When does the well r²e^(−r) + 4e^(−3r) first bind in the s wave? Pointwise and averaged bounds

Take H = −∇² − g v(r) (ħ = 1, mass ½) in the continuum in three dimensions, with v(r) = r²e^(−r) + 4e^(−3r). Bound states with ℓ = 0 appear at g = g₁, g₂, …. Write the radial function at zero energy as f/r, and bound g₁ by iterating from f₀ = 1. Compare the start 1 − e^(−3r), and the case of v multiplied by e^(−r).

Bounds are rounded outwards (lower ones down, upper ones up), and Temple's parameter ρ is rounded down. Errors and gaps come from the printed numbers.

Let h = Gf be the bounded solution of −h″ = v f with h(0) = 0. G has a positive kernel and eigenvalues 1/gⱼ, so g₁ lies between the extremes of f/Gf for any positive f (Collatz–Wielandt). Put fₙ₊₁ = Gfₙ.

v f₀ = r²e^(−r) + 4e^(−3r)
f₁ = 58/9 − (6 + 4r + r²)e^(−r) − 4e^(−3r)/9
f₀/f₁ has its minimum 1/(58/9) = 9/58 ≈ 0.15517 at r = ∞, and diverges at r = 0.
v f₁ = 58r²e^(−r)/9 − (6r² + 4r³ + r⁴)e^(−2r) + 232e^(−3r)/9 − (24 + 16r + 40r²/9)e^(−4r) − 16e^(−6r)/9
f₂ = 13933/432 − (116/3 + 232r/9 + 58r²/9)e^(−r) + (57/8 + 21r/2 + 27r²/4 + 2r³ + r⁴/4)e^(−2r) − 232e^(−3r)/81 + (101/48 + 23r/18 + 5r²/18)e^(−4r) + 4e^(−6r)/81
f₁/f₂ has its minimum (58/9)/(13933/432) = 2784/13933 ≈ 0.19981 at r = ∞, and has its maximum, from the slopes, (10/3)/(278/27) = 45/139 ≈ 0.32374 at r = 0. Then f₃ and f₄ are found in the same way, but not written out.

G is symmetric, so aᵢ₊ⱼ = ∫₀^∞ v fᵢ fⱼ dr depends only on i + j, and each aₖ/aₖ₊₁ is a Rayleigh quotient above g₁.
a₀ = 2 + 4/3 = 10/3 ≈ 3.333333
a₁ = 116/9 − 3/2 − 3/2 − 3/4 + 232/27 − 6 − 1 − 5/36 − 8/27 = 278/27 ≈ 10.29630, a₀/a₁ = 45/139 ≈ 0.3237410
a₂ ≈ 47.0891070, a₁/a₂ ≈ 0.2186556
a₃ ≈ 221.718013, a₂/a₃ ≈ 0.2123829
a₄ ≈ 1047.42586, a₃/a₄ ≈ 0.2116790

Temple's inequality needs a number ρ ≤ g₂. Here Tr G = ∫ r v dr = 58/9 ≈ 6.4444, so g₁ ≤ a₁/a₂ ≤ 0.2187 gives g₂ ≥ 1/(58/9 − 1/0.2187) ≥ 0.534. With ρ = 0.534, g₁ ≥ (ρaₖ₊₁ − aₖ)/(ρaₖ₊₂ − aₖ₊₁) if the numerator is positive, and k = 0 gives about 2.16489/14.8493. The row for fₙ gives the extremes of fₙ₋₁/fₙ, and then Temple's lower and Rayleigh's upper bound from the unrounded moments up to a₂ₙ, each pair with its relative gap.

iterate | least ratio | greatest | gap/g₁ | Temple | Rayleigh | gap/g₁
f₁ | 0.155 | none | open | 0.145 | 0.2187 | 35%
f₂ | 0.199 | 0.324 | 59% | 0.21121 | 0.21168 | 0.22%
f₃ | 0.2094 | 0.2187 | 4.4% | 0.2115622 | 0.2115712 | 0.0043%
f₄ | 0.21123 | 0.21239 | 0.55% | 0.21156865 | 0.211568850 | 0.000095%

A validated node count gives 0.2115687987 < g₁ < 0.2115687988, and g₂ ≈ 1.422. Measured from the middle of that interval, the last step divided the least ratio's error by 6.4 and Rayleigh's by 47. Knowing g₂ ≥ 1.42 would raise Temple's bound at f₂ to 0.211555, and cut its error from 0.17% to 0.0065%.

Starting instead from f₀ = 1 − e^(−3r):
v f₀ = r²e^(−r) + 4e^(−3r) − r²e^(−4r) − 4e^(−6r)
f₁ = 2423/384 − (6 + 4r + r²)e^(−r) − 4e^(−3r)/9 + (3/128 + r/16 + r²/16)e^(−4r) + e^(−6r)/9
f₀/f₁ has its minimum 1/(2423/384) = 384/2423 ≈ 0.15848 at r = ∞, and has its maximum, from the slopes, 3/(253/96) = 288/253 ≈ 1.1383 at r = 0. Then f₂ is found in the same way, but not written out.
a₀ = 2 + 4/3 − 1/16 − 4/3 + 2/343 + 4/9 = 117937/49392 ≈ 2.387775
a₁ ≈ 9.586223, a₀/a₁ ≈ 0.2490841
a₂ ≈ 44.42790, a₁/a₂ ≈ 0.2157703
So a₁/a₂ gives g₁ ≤ 0.2158, an error of 2.0% instead of 3.4%, and f₁/f₂ lies between 0.200 and 0.266, a gap of 31% instead of 59%.

For v multiplied by e^(−r), from f₀ = 1:
v f₀ = r²e^(−2r) + 4e^(−4r)
f₁ = 5/8 − (3/8 + r/2 + r²/4)e^(−2r) − e^(−4r)/4
f₀/f₁ has its minimum 1/(5/8) = 8/5 = 1.6 at r = ∞, and diverges at r = 0.
v f₁ = 5r²e^(−2r)/8 + (5/2 − 3r²/8 − r³/2 − r⁴/4)e^(−4r) − (3/2 + 2r + 5r²/4)e^(−6r) − e^(−8r)
f₂ = 5183/18432 − (15/64 + 5r/16 + 5r²/32)e^(−2r) − (263/2048 − 21r/256 − 27r²/256 − r³/16 − r⁴/64)e^(−4r) + (19/288 + 17r/216 + 5r²/144)e^(−6r) + e^(−8r)/64
f₁/f₂ has its minimum (5/8)/(5183/18432) = 11520/5183 ≈ 2.2227 at r = ∞, and has its maximum, from the slopes, (5/4)/(4283/13824) = 17280/4283 ≈ 4.0346 at r = 0.
a₀ = 1/4 + 1 = 5/4 = 1.25
a₁ = 5/32 + 5/8 − 3/256 − 3/256 − 3/512 − 1/4 − 1/18 − 5/432 − 1/8 = 4283/13824 ≈ 0.3098235, a₀/a₁ = 17280/4283 ≈ 4.034555
a₂ ≈ 0.11457278, a₁/a₂ ≈ 2.704163
a₃ ≈ 0.045046829, a₂/a₃ ≈ 2.543415
a₄ ≈ 0.017945765, a₃/a₄ ≈ 2.510165
Tr G = 5/8 = 0.625 and g₁ ≤ a₁/a₂ ≤ 2.705 allow ρ = 3.91. Temple's quotient at f₂ is about 0.0615603/0.0251211, so the moments give 2.450 ≤ g₁ ≤ 2.511, while f₁/f₂ lies between 2.22 and 4.04. These gaps are 2.4% and 73% of the node count's g₁ ≈ 2.500.